The hyperfine ground state of an organic triplet with 21 nuclei

A spin 1, S₁, has H = Σ A S₁·I (model values, MHz) with 4 × ¹³C (I = 1/2, A = 60), 4 × ¹⁴N (I = 1, A = 12), 2 × ¹H (I = 1/2, A = 6), 2 × ¹H (I = 1/2, A = 5), 4 × ¹⁴N (I = 1, A = 1), 2 × ¹H (I = 1/2, A = −2), 1 × ¹H (I = 1/2, A = −3) and 2 × ¹⁴N (I = 1, A = −30). Bound the lowest energy E₀.

Bounds are rounded outwards (lower ones down, upper ones up), term by term in the sums for δ. Errors come from the printed bounds.

E₀ is at least the sum of the minima of H's parts, and for spins a ≤ b a dot product lies between −a(b+1) and ab. Nucleus by nucleus, E₀ ≥ −4×60×(1/2)×(1 + 1) − 4×12×1×(1 + 1) − 2×6×(1/2)×(1 + 1) − 2×5×(1/2)×(1 + 1) − 4×1×1×(1 + 1) − 2×2×1×(1/2) − 3×1×(1/2) − 2×30×1×1 = −429.5.

Call the groups' total spins S₂ to S₉. A star of bonds has no sign problem, so by Perron–Frobenius the ground state has each at its largest size, K = 4×1/2 = 2 for S₂, 4×1 = 4 for S₃, 2×1/2 = 1 for S₄, 2×1/2 = 1 for S₅, 4×1 = 4 for S₆, 2×1/2 = 1 for S₇, 1/2 for S₈ and 2×1 = 2 for S₉. Lieb–Mattis gives its total spin, S = |2 + 4 + 1 + 1 + 4 − 1 − 1/2 − 2 − 1| = 15/2. The collinear state gives E₀ ≤ −1×(60×2 + 12×4 + 6×1 + 5×1 + 1×4 + 2×1 + 3×1/2 + 30×2) = −246.5, and group by group E₀ ≥ −60×1×(2 + 1) − 12×1×(4 + 1) − 6×1×(1 + 1) − 5×1×(1 + 1) − 1×1×(4 + 1) − 2×1×1 − 3×1×(1/2) − 30×1×2 = −330.5.

Slice the couplings into nested layers, each with one coupling to a sum of spins S(…):
  48 S₁·S₂ ≥ −48×1×(2 + 1) = −144
  6 S₁·S(2,3) ≥ −6×1×(6 + 1) = −42
  S₁·S(2,3,4) ≥ −1×1×(7 + 1) = −8
  4 S₁·S(2,3,4,5) ≥ −4×1×(8 + 1) = −36
  S₁·S(2…6) ≥ −1×1×(12 + 1) = −13
  −2 S₁·S₇ ≥ −2×1×1 = −2
  −3 S₁·S₈ ≥ −3×1×(1/2) = −1.5
  −30 S₁·S₉ ≥ −30×1×2 = −60
So E₀ ≥ −306.5.

The negative couplings give at least −63.5, and the positive ones can be treated better. Split S₁ into 2 spins 1/2, and minimize each alone. For spin 1/2 and A > 0 the ground state has every group up and the central spin down, mixed with single flip-flops. Its energy is −ΣAK/2 − δ, where the secular equation reads δ = Σ A²K/(2ΣAK + 2δ − A). Here 2ΣAK = 366 and A²K = 60²×2 = 7200, 12²×4 = 576, 6²×1 = 36, 5²×1 = 25, 1²×4 = 4. The right side falls with δ, so upper and lower bounds alternate, starting from half the largest A:
  δ ≤ 30 gives δ ≥ 7200/366 + 576/414 + 36/420 + 25/421 + 4/425 ≥ 19.67 + 1.39 + 0.08 + 0.05 + 0.009 = 21.199
  δ ≥ 21.199 gives δ ≤ 7200/348.398 + 576/396.398 + 36/402.398 + 25/403.398 + 4/407.398 ≤ 20.67 + 1.46 + 0.09 + 0.07 + 0.01 = 22.3
  δ ≤ 22.3 gives δ ≥ 7200/350.6 + 576/398.6 + 36/404.6 + 25/405.6 + 4/409.6 ≥ 20.536 + 1.445 + 0.088 + 0.061 + 0.009 = 22.139
  δ ≥ 22.139 gives δ ≤ 7200/350.278 + 576/398.278 + 36/404.278 + 25/405.278 + 4/409.278 ≤ 20.556 + 1.447 + 0.09 + 0.062 + 0.01 = 22.165
So E₀ ≥ −63.5 − 2×(366/4 + 22.165) = −290.83.

From above, couple spins of sizes a and b to c (a ⊗ b → c), step by step. In a coupled state Sᵢ acts as gᵢS(X) (projection theorem), with g = 1 at first. Joining X to Y adds the energy G times the product S(X)·S(Y), where G = Σ A gᵢgⱼ over the bonds between them:
  Align S(1,7,9) to 4: g = 1/4 for spin 1 and 1/2 for spin 2, inner bonds −2×1 − 30×2 = −62.
  Align S(3,4,5) to 6: g = 1/6 for spin 1 and 2/3 for spin 4.
  S(3,4,5) with S₈, 6 ⊗ 1/2 → 11/2: product (35.75 − 42 − 0.75)/2 = −3.5, G = 0, energy 0; g scales by (42 − 3.5)/35.75 = 14/13 and −1/13.
  S(1,7,9) with S₂, 4 ⊗ 2 → 2: product (6 − 20 − 6)/2 = −10, G = 60×(1/4) = 15, energy −150; g scales by (20 − 10)/6 = 5/3 and −2/3.
  S(1,2,7,9) with S(3,4,5,8), 2 ⊗ 11/2 → 7/2: product (15.75 − 6 − 35.75)/2 = −13, G = 12×(5/12)×(28/39) + 6×(7/39)×(5/12) + 5×(7/39)×(5/12) − 3×(−1/13)×(5/12) = 1055/234, energy −1055/18; g scales by (6 − 13)/15.75 = −4/9 and 13/9.
  S(1…5,7,8,9) with S₆, 7/2 ⊗ 4 → 15/2: product (63.75 − 15.75 − 20)/2 = 14, G = 1×(−5/27) = −5/27, energy −70/27.
So E₀ ≤ −62 − 150 − 1055/18 − 70/27 = −14753/54, with S = 15/2.

Diagonalizing 7945 states certifies −284.61 ≤ E₀ ≤ −284.60 MHz. Measured from the upper end, and relative to the 38.1 that it gains below the collinear state, the errors are 380% for nuclei, 120% for groups, 57% for layers, 16% for δ and 30% for the coupled state. At total Sᶻ = 15/2, ⟨Sᶻ⟩ ≈ −0.730 for S₁, 1.579 for S₂, 3.678 for S₃, 0.952 for S₄, 0.959 for S₅, 3.971 for S₆, −0.865 for S₇, −0.429 for S₈ and −1.615 for S₉.